Pairing of 4 active nucleons in orbits of a spherical Nilsson potential: quasi-spin bounds

Above a frozen core, the model keeps four levels (2s1/2, 0h9/2, 0i13/2, 1f7/2) at ε = 0, 4, 4.8, 4.9 MeV, with room for Ω = 1, 5, 7, 4 time-reversed pairs. All 4 nucleons are paired (seniority 0). With p_j pairs in level j, and S₊ = Σ S_j₊ creating a pair in any state,
H = 8 p₂ + 9.6 p₃ + 9.8 p₄ − G S₊S₋, G = 0.5 MeV.
Bound the lowest energy E in this sector.

Bounds are rounded outwards (lower ones down, upper ones up), and the terms that go into them to the safe side. Gaps come from the printed numbers, unless stated otherwise.

The levels are quasi-spins 1/2, 5/2, 7/2, 2, with S_j₊S_j₋ = p_j(Ω_j − p_j + 1). The Fermi sea p = (1, 1, 0, 0) gives E ≤ 8 − 0.5·(1·1 + 1·5) = 5. The total quasi-spin is ≤ 17/2, so its Casimir gives S₊S₋ ≤ 2·16 = 32 and E ≥ 8 − 0.5·32 = −8. The state φ that attains 32 fills each level to 2/17, and has energy (2/17)·146.4 − 16 ≤ 1.23.

Cauchy–Schwarz. With weights w = 0.2, 0.28, 0.33, 0.19 of sum 1, S₊S₋ ≤ Σ S_j₊S_j₋/w_j, so H ≥ Σ f_j(p_j) with convex f_j:
f₁ = −(0.5/0.2) p(2 − p), increments −2.50
f₂ = 8 p − (0.5/0.28) p(6 − p), increments −0.93, 2.64, 6.21, 9.79, 13.36
f₃ = 9.6 p − (0.5/0.33) p(8 − p), increments −1.01, 2.02, 5.05, 8.08, 11.12, 14.15, 17.18
f₄ = 9.8 p − (0.5/0.19) p(5 − p), increments −0.73, 4.54, 9.80, 15.06
The 2 smallest increments end at −1.01 (next: −0.93) and give p = (1, 0, 1, 0), so E ≥ −2.5 + 0 − 1.007 + 0 ≥ −3.51.

Pair vibrations (RPA). Close the lowest level, with one pair and energy 0. Let b = S_j₋/√Ω_j above and S_j₊/√Ω_j below. Then b†b is at most the number of excitations and [b, b†] ≤ 1, so Bogoliubov's sum of squares for true bosons, if stable, still bounds H from below. Give the bosons the coupling 0.33, and bound the other 0.17 of G by the Casimir. The modes solve
1/z + 5/(8 − z) + 7/(9.6 − z) + 4/(9.8 − z) = 1/0.33.
At z = 3.136 the left side is at most 0.3189 + 1.0280 + 1.0830 + 0.6003 < 1/0.33, so this chemical potential is stable, and the root below that is ≤ 0.942. Its shift from the closed level gives the zero-point energy, and the extra pair counts at the chemical potential, so E ≥ 0 + 3.136 − (0.942 − 0) − 0.17·32 ≥ −3.25.

Two-level pieces. Write H as a sum of three pieces, each with one step of the spectrum and a share of G, so that E is at least the sum of their minima. With q pairs above level k, a piece is tridiagonal in q, for two quasi-spins that Perron–Frobenius makes maximal.
k | piece | quasi-spins | q | lowest ≥
1 | 8 q − 0.405 S₊S₋ | 1/2, 8 | 1 to 2 | −0.124
2 | 1.6 q − 0.09 S₊S₋ | 3, 11/2 | 0 to 2 | −1.576
3 | 0.2 q − 0.005 S₊S₋ | 13/2, 2 | 0 to 2 | −0.130
Piece 1 has diagonal (1.115, 3.85) and off-diagonal −0.405·(√30). Shifted by 0.124, its pivots are 1.24, 0.0025 > 0.
Piece 2 has diagonal (−0.9, 0.07, 1.4) and off-diagonal −0.09·(√110, √120). Shifted by 1.576, its pivots are 0.676, 0.328, 0.012 > 0.
Piece 3 has diagonal (−0.12, 0.115, 0.37) and off-diagonal −0.005·(√96, √78). Shifted by 0.130, its pivots are 0.0100, 0.00500, 0.11 > 0.
Summing all three, E ≥ −1.83.

Barta. No off-diagonal element of H is positive, so E is at least the least local energy Hψ/ψ of any ψ > 0. With the amplitude Π x_j^p_j on each placement of the 2 pairs, Hψ/ψ = Σ 2ε_j p_j − G[2 + (Σ p_j/x_j)(Σ (Ω_j − p_j) x_j)]. For x = 1, 0.2789, 0.2274, 0.2233, the five lowest of the 9 fillings p and the highest are
(0, 0, 2, 0): 19.2 − 0.5·(2 + 8.7951·4.4247) ≥ −1.258
(1, 0, 1, 0): 9.6 − 0.5·(2 + 5.3976·3.6521) ≥ −1.257
(1, 1, 0, 0): 8 − 0.5·(2 + 4.5856·3.6006) ≥ −1.256
(0, 0, 1, 1): 19.4 − 0.5·(2 + 8.8759·4.4288) ≥ −1.255
(0, 0, 0, 2): 19.6 − 0.5·(2 + 8.9566·4.4329) ≥ −1.252
(0, 2, 0, 0): 16 − 0.5·(2 + 7.1711·4.3217) ≥ −0.496
So E ≥ −1.258.

The projected BCS state (S₁₊ + 0.26 S₂₊ + 0.22 S₃₊ + 0.21 S₄₊)²|0⟩/2! has a squared norm of about 1.19, the t² coefficient of (1 + t) (1 + 0.0676 t)⁵ (1 + 0.0484 t)⁷ (1 + 0.0441 t)⁴. It has ⟨p⟩ ≈ 0.715, 0.506, 0.512, 0.267 and, from unrounded values, Σ 2ε_j⟨p_j⟩ ≤ 11.58265 and ⟨S₊S₋⟩ ≥ 25.47589, so E ≤ 11.58265 − 0.5·25.47589 ≤ −1.1552. Barta's least and greatest local energies Hψ/ψ for a converged ψ > 0 (9 components, 10 ms) give −1.1575 ≤ E ≤ −1.1574, with ⟨p⟩ ≈ 0.714, 0.512, 0.500, 0.274. That upper bound is a gain of 6.1574 MeV on the sea, of which this projected state misses 0.036%.

The column G = 0.5 gives the gap from each lower bound above to −1.1574, as a share of that gain. The other two use their own gains, and retuned, unrounded bounds.
method | G = 0.125 | G = 0.5 | G = 2 | time
Casimir | 414% | 111% | 21% | <1 ms
Cauchy–Schwarz | 138% | 38% | 9.4% | 50 ms
bosons | 1.6% | 34% | 9.4% | 70 ms
two-level pieces | 98% | 11% | 0.35% | 40 ms
Barta | 5.8% | 1.6% | 0.022% | 20 ms